Ising model on the bcc lattice, with J₁, J₂, J₃, J₄ and J₆

The infinite bcc lattice consists of the integer points (x, y, z) with all three coordinates even or all odd, with metric R² = x² + y² + z². Each site has a spin σ = ±1, and H = Σ J σᵢσⱼ, counting each pair once, with couplings labelled by symmetry class.

class | R² | example | pairs per site
1 | 3 | (0,0,0) to (1,1,1) | 4
2 | 4 | (0,0,0) to (2,0,0) | 3
3 | 8 | (0,0,0) to (2,2,0) | 6
4 | 11 | (0,0,0) to (3,1,1) | 12
6 | 16 | (0,0,0) to (4,0,0) | 3

Bound the ground-state energy per site, E₀, for (J₁, J₂, J₃, J₄, J₆) = (−12, −9, 4, 2, 1), (8, 6, 4, 1, −1) and (10, 7, 3, 1, 1).

With spatial averages C = ⟨σᵢσⱼ⟩, the energy per site is E = 4J₁C₁ + 3J₂C₂ + 6J₃C₃ + 12J₄C₄ + 3J₆C₆. An inequality that holds in every state of a small cluster can be averaged over all the cluster's symmetry images. That makes it a linear constraint on these moments in any configuration, periodic or not. Below, a, b, c, … are the values on a cluster's sites, in order, and brackets give the classes of their pairs. Each step adds a constraint that the last optimum violates, and minimizes E again. The steps were picked from a wider search, with the final certificate known.

For (−12, −9, 4, 2, 1), E = −48C₁ − 27C₂ + 24C₃ + 24C₄ + 3C₆. Term by term, E ≥ −126 at the moments (C₁, C₂, C₃, C₄, C₆) = (1, 1, −1, −1, −1).
On the triangle a (0,0,0), b (2,2,0), c (1,1,1) [ac, bc in class 1; ab in 3], ⟨(a+b−c)²⟩ = 3 − 4C₁ + 2C₃ ≥ 1, as the sum is odd, so L₁ = 1 − 2C₁ + C₃ ≥ 0. It was −2 at the last optimum; now linear programming gives E ≥ −78 at (1, 1, 1, −1, −1).
On the triangle a (−2,0,0), b (0,0,0), c (1,1,1) [bc in 1; ab in 2; ac in 4], (a−b+c)² ≥ 1 gives L₂ = 1 − C₁ − C₂ + C₄ ≥ 0. It was −2; now E ≥ −54 at (0, 1, −1, 0, −1).
On (−2,0,0), (0,0,0), (2,0,0) [ab, bc in 2; ac in 6], (a−b+c)² ≥ 1 gives L₃ = 1 − 2C₂ + C₆ ≥ 0. It was −2; now E ≥ −51 at (0, 0, −1, −1, −1).
On (0,0,0), (3,1,1), (1,3,1) [bc in 3; ab, ac in 4], (a+b+c)² ≥ 1 gives L₄ = 1 + C₃ + 2C₄ ≥ 0. It was −2; now E ≥ −48 at (0, 1, −1, 0, 1).
On (0,0,0), (2,0,0), (0,2,0) [ab, ac in 2; bc in 3], (b+c−a)² ≥ 1 gives L₅ = 1 − 2C₂ + C₃ ≥ 0. It was −2; now E ≥ −42 at (1/3, 1/3, −1/3, −1/3, −1/3).
On the centred tetrahedron a (0,0,0), b (2,2,0), c (1,1,1), d (2,0,2), e (0,2,2) [ac, bc, cd, ce in 1; ab, ad, ae, bd, be, de in 3], ⟨(a+b−c+d+e)²⟩ = 5 − 8C₁ + 12C₃ ≥ 1, so L₆ = 1 − 2C₁ + 3C₃ ≥ 0. It was −2/3; now E ≥ −39 at (1/2, 0, 0, −1/2, −1).
On a (0,0,0), b (1,1,1), c (3,1,1), d (1,3,1), e (0,0,2) [ab, be in 1; ae, bc, bd in 2; cd in 3; ac, ad, ce, de in 4], ⟨(a−b+c+d+e)²⟩ = 5 − 4C₁ − 2C₂ + 2C₃ + 8C₄ ≥ 1, so L₇ = 2 − 2C₁ − C₂ + C₃ + 4C₄ ≥ 0. It was −1; now E ≥ −38 at (1/2, 1/3, 0, −1/6, −1/3).
The certificate is E + 38 = 8L₁ + 20L₂ + 3L₃ + 5L₆ + L₇, in which no term is negative. From above, a search of periodic cells suggests σ = −1 only where x − z ≡ 0, 2 mod 8 (4-site cell). Per cell 4 of 16, 4 of 12, 12 of 24, 28 of 48 and 8 of 12 pairs are antiparallel, which matches the optimum, so E₀ = −38.
Relative to the ordering energy (a uniformly random configuration’s energy minus this one’s), 38, the gap went 232%, 105%, 42%, 34%, 26%, 11%, 2.6%, 0, and dropping one constraint reopens it to 13% (L₁), 26% (L₂), 6.6% (L₃), 3.8% (L₆) or 2.6% (L₇). For general couplings the multipliers are 2J₂ + 4J₆ − 3J₁ − 3J₃ − J₄ on L₁, −4J₂ − 4J₄ − 8J₆ on L₂, 3J₆ on L₃, J₁ − J₂ + 3J₃ − J₄ − 2J₆ on L₆ and J₂ + 4J₄ + 2J₆ on L₇. Varying J₆ alone, the proof holds for 1/2 ≤ J₆ ≤ 7/2.

For (8, 6, 4, 1, −1), E = 32C₁ + 18C₂ + 24C₃ + 12C₄ − 3C₆. With L₁ to L₇, E ≥ −77 at (−1, −1, −1, 0, 1).
On the sites of L₁, (a+b+c)² ≥ 1 gives L₈ = 1 + 2C₁ + C₃ ≥ 0. It was −2; now E ≥ −44 at (−1/4, −1, −1/2, −1/4, 1).
On the sites of L₅, (a+b+c)² ≥ 1 gives L₉ = 1 + 2C₂ + C₃ ≥ 0. It was −3/2; now E ≥ −41 at (−1, −1, 1, −1, 1).
On (0,0,0), (2,0,0), (1,1,1) [ac, bc in 1; ab in 2], (a+b+c)² ≥ 1 gives L₁₀ = 1 + 2C₁ + C₂ ≥ 0. It was −2; now E ≥ −95/3 at (−1/3, −1/3, −1/3, −1/3, 1).
On a (1,1,−1), b (0,0,0), c (2,2,0), d (1,−1,1), e (−1,1,1), f (2,0,2), g (0,2,2) [ab, ac, bd, be, df, eg in 1; ad, ae, bc, bf, bg, cf, cg, de, fg in 3; af, ag, cd, ce, dg, ef in 4], ⟨(a+b+c+d+e+f+g)²⟩ = 7 + 12C₁ + 18C₃ + 12C₄ ≥ 1, so L₁₁ = 1 + 2C₁ + 3C₃ + 2C₄ ≥ 0. It was −4/3; now E ≥ −71/3 at (−1/3, −1/3, −1/3, 1/3, 1).
On a (1,1,−1), b (0,0,0), c (2,0,0), d (0,2,0), e (2,2,0), f (1,1,1), g (1,1,3) [ab, ac, ad, ae, bf, cf, df, ef in 1; af, bc, bd, ce, de, fg in 2; be, cd in 3; bg, cg, dg, eg in 4; ag in 6], ⟨(a+b+c+d+e+f−g)²⟩ = 7 + 16C₁ + 8C₂ + 4C₃ − 8C₄ − 2C₆ ≥ 1, so L₁₂ = 3 + 8C₁ + 4C₂ + 2C₃ − 4C₄ − C₆ ≥ 0. It was −4; now E ≥ −205/9 at (−2/9, −5/9, 1/9, −4/9, 1).
On a (0,0,0), b (2,0,0), c (0,2,0), d (3,1,1), e (1,3,1), f (0,0,2), g (1,1,3) [bd, ce, fg in 1; ab, ac, af in 2; bc, bf, cf, de, dg, eg in 3; ad, ae, ag, be, bg, cd, cg, df, ef in 4], ⟨(a+b+c+d+e+f+g)²⟩ = 7 + 6C₁ + 6C₂ + 12C₃ + 18C₄ ≥ 1, so L₁₃ = 1 + C₁ + C₂ + 2C₃ + 3C₄ ≥ 0. It was −8/9; now E ≥ −17 at (0, −1/3, −1/3, 0, 1).
The certificate is E + 17 = (1/8)L₆ + (3/2)L₁₁ + (45/16)L₁₂ + (27/4)L₁₃ + (3/16)(1 − C₆). Take σ = −1 only where x − z ≡ 0 mod 4 (2-site cell). Per cell 4 of 8, 4 of 6, 8 of 12, 12 of 24 and 0 of 6 pairs are antiparallel, which matches the optimum, so E₀ = −17.
Relative to the ordering energy, 17, the gap went 353%, 159%, 141%, 86%, 39%, 34%, 0, and dropping one constraint reopens it to 8.8% (L₁₁), 39% (L₁₂) or 34% (L₁₃). Dropping just L₆ costs nothing. The simpler choice of σ = +1 everywhere has moments (1, 1, 1, 1, 1), so the certificate's nonzero terms are L₆ = 2, L₁₁ = 8, L₁₂ = 12 and L₁₃ = 8, and it lies (1/8)·2 + (3/2)·8 + (45/16)·12 + (27/4)·8 = 100 above the lower bound.

For (10, 7, 3, 1, 1), E = 40C₁ + 21C₂ + 18C₃ + 12C₄ + 3C₆. With L₁ to L₁₃, E ≥ −281/11 at (−7/22, −4/11, −1/11, −1/22, −1).
On a (0,−2,0), b (−2,0,0), c (0,0,0), d (2,0,0), e (0,2,0), f (−1,−1,1), g (1,−1,1), k (−1,1,1), l (1,1,1), m (0,0,2) [af, ag, bf, bk, cf, cg, ck, cl, dg, dl, ek, el, fm, gm, km, lm in 1; ac, bc, cd, ce, cm, fg, fk, gl, kl in 2; ab, ad, am, be, bm, de, dm, em, fl, gk in 3; ak, al, bg, bl, df, dk, ef, eg in 4; ae, bd in 6], ⟨(a+b+c+d+e+f+g+k+l+2m)²⟩ = 13 + 40C₁ + 20C₂ + 28C₃ + 16C₄ + 4C₆ ≥ 1, so L₁₄ = 3 + 10C₁ + 5C₂ + 7C₃ + 4C₄ + C₆ ≥ 0. It was −42/11; now E ≥ −17 at (−1/14, −6/7, 5/7, −1/2, −1).
On a (1,1,−1), b (0,0,0), c (2,0,0), d (0,2,0), e (2,2,0), f (1,−1,1), g (−1,1,1), k (1,1,1), l (3,1,1), m (1,3,1), o (0,0,2), p (2,0,2), r (0,2,2), s (2,2,2), t (1,1,3), add these lines, whose means follow the arrows:
  5(bk + ck + dk + ek + ko + kp + kr + ks) + 3(ab + ac + ad + ae + bf + bg + cf + cl + dg + dm + el + em + fo + fp + go + gr + lp + ls + mr + ms + ot + pt + rt + st) → 112C₁
  6(ak + fk + gk + kl + km + kt) + 2(bc + bd + bo + ce + cp + de + dr + es + op + or + ps + rs) → 60C₂
  2(af + ag + al + am + fg + fl + ft + gm + gt + lm + lt + mt) + be + bp + br + cd + co + cs + do + ds + ep + er + os + pr → 36C₃
  ao + ap + ar + as + bl + bm + bt + cg + cm + ct + df + dl + dt + ef + eg + et + fr + fs + gp + gs + lo + lr + mo + mp → 24C₄
  2(at + fm + gl) → 6C₆
Over 2¹⁵ states the least sum is −34, so L₁₅ = 17 + 56C₁ + 30C₂ + 18C₃ + 12C₄ + 3C₆ ≥ 0. It was −62/7; now E ≥ −166/13 at (−55/208, 0, 3/8, −103/208, −1).
On a (1,1,−1), b (0,0,0), c (2,0,0), d (0,2,0), e (2,2,0), f (−1,−1,1), g (1,−1,1), k (3,−1,1), l (−1,1,1), m (1,1,1), o (3,1,1), p (1,3,1), r (0,0,2), s (2,0,2), t (0,2,2), u (2,2,2), v (1,1,3), add:
  3(bm + cm + dm + em + mr + ms + mt + mu) + ab + ac + ad + ae + bg + bl + cg + co + dl + dp + eo + ep + gr + gs + lr + lt + os + ou + pt + pu + rv + sv + tv + uv → 48C₁
  3(gm + lm + mo + mp) + 2(am + mv) + bc + bd + br + ce + cs + de + dt + eu + rs + rt + su + tu → 28C₂
  ag + al + ao + ap + be + bs + bt + cd + cr + cu + dr + du + es + et + fm + gl + go + gv + km + lp + lv + op + ov + pv + ru + st → 26C₃
  ar + as + at + au + bo + bp + bv + cl + cp + cv + dg + do + dv + eg + el + ev + gt + gu + ls + lu + or + ot + pr + ps → 24C₄
  2av + fk + gp + lo → 5C₆
  bu + ct + ds + er − (af + ak + fv + kv) → 0, in a further class 5, with R² = 12
Over 2¹⁷ states the least sum is −13, so L₁₆ = 13 + 48C₁ + 28C₂ + 26C₃ + 24C₄ + 5C₆ ≥ 0. It was −355/52; now E ≥ −1292/107 at (−56/107, 41/107, 5/107, 6/107, −25/107).
On a cluster of 15 sites, optimized weights (not listed), checked on all 2¹⁵ states, give L₁₇ = 29 + 96C₁ + 50C₂ + 42C₃ + 28C₄ + 7C₆ ≥ 0. It was −20/107; now E ≥ −229/19 at (−7/19, 2/19, 0, 9/38, −15/19).
The certificate is E + 229/19 = (3/38)L₃ + (15/19)L₁₄ + (23/76)L₁₅ + (3/38)L₁₆ + (9/76)L₁₇. Take σ = −1 only where 3x − z ≡ 0, 2 mod 8 (4-site cell). Per cell 12 of 16, 4 of 12, 12 of 24, 20 of 48 and 8 of 12 pairs are antiparallel, and the moments are (−1/2, 1/3, 0, 1/6, −1/3), so −229/19 ≤ E₀ ≤ −12. The gap, (3/38)·(2/3) = 1/19, comes from L₁₆ = 2/3. The search did not close it.
Relative to the ordering energy, 12, the gap went 113%, 42%, 6.4%, 0.62%, 0.44%, and dropping one constraint widens it to 0.52% (L₃), 1.0% (L₁₄), 0.74% (L₁₅), 2.2% (L₁₆) or 0.62% (L₁₇). The simpler choice of σ = −1 only where x ≡ 0 mod 2 (2-site cell, B2 order) has moments (−1, 1, 1, −1, 1), so the certificate's nonzero terms are L₁₄ = 2 and L₁₇ = 4, and it lies (15/19)·2 + (9/76)·4 = 39/19 above the lower bound.

The searches whose results were kept took 2 s.